A conformal image of the disc, of degree 5 and with twofold symmetry

The region is the image of |z| < 1 under f = z + z³/3 + 2z⁵/15. Bound the lowest eigenvalue λ of the continuum −∇² with a hard wall.

Bounds are rounded outwards (lower ones down, upper ones up). Gaps and percentages come from the printed bounds.

Here f′ = 1 + z² + 2z⁴/3. As (1 − z²)f′ = 1 − z⁴/3 − 2z⁶/3 has a positive real part, f is close-to-convex and so one-to-one (Kaplan). Pulled back to the disc, with z = r exp(iθ), the problem is −∇²ψ = λ|f′|²ψ. The area is π(1 + 1/3 + 4/45) ≤ 1.42223π, so with j = 2.4048255…, Faber–Krahn gives λ ≥ j²/1.42223 ≥ 4.066. The trial state 1 − r² gives λ ≤ 1/(1/6 + 1/60 + 2/945) ≤ 5.393. The torsion function solves −∇²w₁ = |f′|² term by term:

source | term of w₁ | ∫source×w₁/π
1 | (1 − r²)/4 | 323/2160
r⁴ | (1 − r⁶)/36 | 19/720
4r⁸/9 | (1 − r¹⁰)/225 | 0.00483
2r² × cos 2θ | (r² − r⁴)/6 × cos 2θ | 19/1080
4r⁶/3 × cos 2θ | (r² − r⁸)/45 × cos 2θ | 13/2700
4r⁴/3 × cos 4θ | (r⁴ − r⁶)/15 × cos 4θ | 1/675

The last column adds up to m₁ ≤ 0.20465. The disc with the same torsional rigidity πm₁ has a lower level (Kohler-Jobin), so λ ≥ j²/√(8m₁) ≥ 4.5197. Iterate −∇²wₙ₊₁ = |f′|²wₙ exactly, with mₙ = ∫|f′|²wₙ/π and m₀ = area/π. Then wₙ has the energy m₂ₙ₋₁/m₂ₙ, an upper bound, and the variance m₂ₙ₋₂/m₂ₙ − (m₂ₙ₋₁/m₂ₙ)². From below, Payne–Rayner's (∫ψ)² ≥ (4π/λ)∫ψ² gives λ²ⁿ⁺¹ ≥ 4/m₂ₙ, and Temple can use λ₂ ≥ 8.13, twice Faber–Krahn's bound (Krahn–Szegő).

n | m₂ₙ₋₁ | m₂ₙ | variance | Payne–Rayner | Temple | upper | Temple's gap/upper | time so far
1 | 0.2046420 | 0.03913615 | 8.998 | 4.6754 | 2.127 | 5.229 | 59% | 1 ms
2 | 0.007742199 | 0.001542529 | 0.18 | 4.8168 | 4.961 | 5.0192 | 1.2% | 6 ms
3 | 0.0003079093 | 6.149761×10⁻⁵ | 0.0142 | 4.8707 | 5.0023 | 5.0069 | 0.092% | 20 ms

The best mixtures of the first two, three and four iterates put λ in [4.977, 5.011], [5.00494, 5.00556] and [5.005514, 5.005517]. Against the last upper bound, Faber–Krahn is 19% too low, and Kohler-Jobin 9.7%.